Order of two Bloch levels at k = (1, 0, 0) in a face-centred orthorhombic lattice with space group Fmmm

A particle in the infinite continuum has H = −∇² + V, with

V = −3 C₁ − 2 C₂
C₁ = cos x cos y cos z
C₂ = cos 2x cos 2z

The coordinates are the phases bᵢ·r of the conventional cell's reciprocal basis, so ∇² = ∂x² + 1.5∂y² + 0.5∂z², with energies in units of ħ²b₁²/2m. Reciprocal vectors G = (h, j, l) have integer entries that are all even or all odd, and |G|² = h² + 1.5j² + 0.5l².

At Bloch vector k = (1, 0, 0), sector A is even under (x, y, z) → (−x, y, z), (−x, −y, −z) and (x, −y, z). Sector B is even under (x, y, −z), and odd under (−x, y, z) and (−x, −y, z). Bound their lowest levels, E_A and E_B, and Δ = E_B − E_A.

Bounds are rounded outwards (lower ones down, upper ones up). Percentages and bounds on Δ come from the printed numbers.

Term by term, V ≥ v = −(3×1 + 2×1) = −5.

Sector A has symmetrized waves of kinetic energy 1, 2, 3, …, of which eight are needed.

function | kinetic energy t | mean square
f₁ = cos x | 1 | 1/2
f₂ = cos y cos z | 2 | 1/4
f₃ = cos x cos 2z | 3 | 1/4
f₄ = cos 2x cos y cos z | 6 | 1/8
f₅ = cos x cos 2y | 7 | 1/4
f₆ = cos x cos 2y cos 2z | 9 | 1/8
f₇ = cos 2x cos y cos 3z | 10 | 1/8
f₈ = cos 3x cos 2z | 11 | 1/4

C₁f₁ = (1/2) f₂ + (1/2) f₄
C₂f₁ = (1/2) f₃ + (1/2) f₈
Vf₁ = −1.5 f₂ − f₃ − 1.5 f₄ − f₈
C₁f₂ = (1/4) f₁ + (1/4) f₃ + (1/4) f₅ + (1/4) f₆
C₂f₂ = (1/2) f₄ + (1/2) f₇
Vf₂ = −0.75 f₁ − 0.75 f₃ − f₄ − 0.75 f₅ − 0.75 f₆ − f₇

So f₁ has energy θ = 1, and squared couplings (after normalization) w₂ = 1.5²/2 = 1.125, w₃ = 1²/2 = 0.5, w₄ = 1.5²/4 = 0.5625 and w₈ = 1²/2 = 0.5. Orthogonal to f₁ and f₂, H ≥ t + v ≥ 3 − 5 = −2. So E = −2.45 is a lower bound if the Schur complement of H − E on f₁ and f₂ is nonnegative. Each other function lowers that by at most the product of its couplings over t + v − E, which leaves 1/2 × [[a, b], [b, c]], with
a = 3.45 − 0.5/0.45 − 0.5625/3.45 − 0.5/8.45 ≥ 2.116
c = 2.225 − 0.28125/0.45 − 0.25/3.45 − 0.28125/4.45 − 0.140625/6.45 − 0.25/7.45 ≥ 1.408
|b| = |−0.75 − 0.375/0.45 − 0.375/3.45| ≤ 1.693
As a > 0 and ac ≥ b², E_A ≥ −2.45. From above, f₁ + u f₂ has energy (1 − 1.5 u + u²)/(1 + 0.5 u²), and u = 0.9 gives E_A ≤ 0.33.

Sector B starts at t = 1, 3, 6, …, of which eight are needed.

function | t | mean square
g₁ = sin x | 1 | 1/2
g₂ = sin x cos 2z | 3 | 1/4
g₃ = sin 2x cos y cos z | 6 | 1/8
g₄ = sin 3x | 9 | 1/2
g₅ = sin x cos 4z | 9 | 1/4
g₆ = sin 2x cos y cos 3z | 10 | 1/8
g₇ = sin 3x cos 2z | 11 | 1/4
g₈ = sin 3x cos 4z | 17 | 1/4

C₁g₁ = (1/2) g₃
C₂g₁ = −(1/2) g₂ + (1/2) g₇
Vg₁ = g₂ − 1.5 g₃ − g₇
C₁g₂ = (1/4) g₃ + (1/4) g₆
C₂g₂ = −(1/4) g₁ + (1/4) g₄ − (1/4) g₅ + (1/4) g₈
Vg₂ = 0.5 g₁ − 0.75 g₃ − 0.5 g₄ + 0.5 g₅ − 0.75 g₆ − 0.5 g₈

Here θ = 1, and w₂ = 1²/2 = 0.5, w₃ = 1.5²/4 = 0.5625 and w₇ = 1²/2 = 0.5. Keeping g₁ and g₂, with E = 0.19 below 6 − 5:
a = 0.81 − 0.5625/0.81 − 0.5/5.81 ≥ 0.029
c = 1.405 − 0.140625/0.81 − 0.375/3.81 − 0.140625/4.81 − 0.125/11.81 ≥ 1.093
|b| = |0.5 − 0.28125/0.81| ≤ 0.153
As a > 0 and ac ≥ b², E_B ≥ 0.19. From above, g₁ + u g₂ has energy (1 + u + 1.5 u²)/(1 + 0.5 u²), and u = −0.45 gives E_B ≤ 0.78.

So far −0.14 ≤ Δ ≤ 3.23, which leaves the order open. Now let P project on a sector's n functions of least kinetic energy, listed above or not. Ritz's upper bound ignores the rest. Schur's lower bound keeps the couplings to them, but lowers V to −5 among them. Aronszajn's lowers W = V + 5 ≥ 0 to WP(PWP)⁻¹PW, and also bounds the second level, which Temple's inequality needs.

sector | n | Ritz (upper) | Schur | Aronszajn | Temple | (upper − best lower)/splitting | time
A | 1 | 1.00 | −3.31 | −3.06 | no bound | 386% | 9 ms
A | 3 | 0.00 | −0.93 | −0.75 | −2.55 | 71% | 13 ms
A | 9 | −0.31 | −0.46 | −0.44 | −0.66 | 12% | 27 ms
A | 21 | −0.3963 | −0.3982 | −0.3981 | −0.4083 | 0.17% | 12 ms
A | 49 | −0.3977775 | −0.3977832 | −0.3977831 | −0.3978544 | 0.00053% | 11 ms
B | 1 | 1.00 | −2.18 | −2.07 | no bound | 292% | 6 ms
B | 3 | 0.72 | 0.59 | 0.59 | 0.22 | 12% | 7 ms
B | 7 | 0.72 | 0.60 | 0.60 | 0.41 | 11% | 7 ms
B | 16 | 0.65388 | 0.65312 | 0.65313 | 0.64775 | 0.071% | 13 ms
B | 37 | 0.6532857 | 0.6532829 | 0.6532829 | 0.6532424 | 0.00027% | 15 ms

Hence 1.0510604 ≤ Δ ≤ 1.0510688, and A is lower. Among all the levels at this k (uncertified), E_A is band 1 and E_B is band 2.

First-order perturbation theory gives Δ = 0, missing the splitting. Second order gives 1 − 1.125/1 − 0.5/2 − 0.5625/5 − 0.5/10 ≈ −0.5375 for A, which is provably too low, by about 13% of |Δ|. For B it gives 1 − 0.5/2 − 0.5625/5 − 0.5/10 ≈ 0.5875, which is provably too low, by about 6.3% of |Δ|.

Against E_A ≈ −0.3978, at n = 9 the Ritz value, −0.3135, is 0.0843 too high and the Schur bound, −0.4524, is 0.0546 too low. The omitted part of the state has mean kinetic energy 11 and mean potential −1.1 (uncertified), where the bound assumes −5. Giving every omitted function the least of their kinetic energies, 10, makes the Schur bound −0.4763, which multiplies its error by 1.4.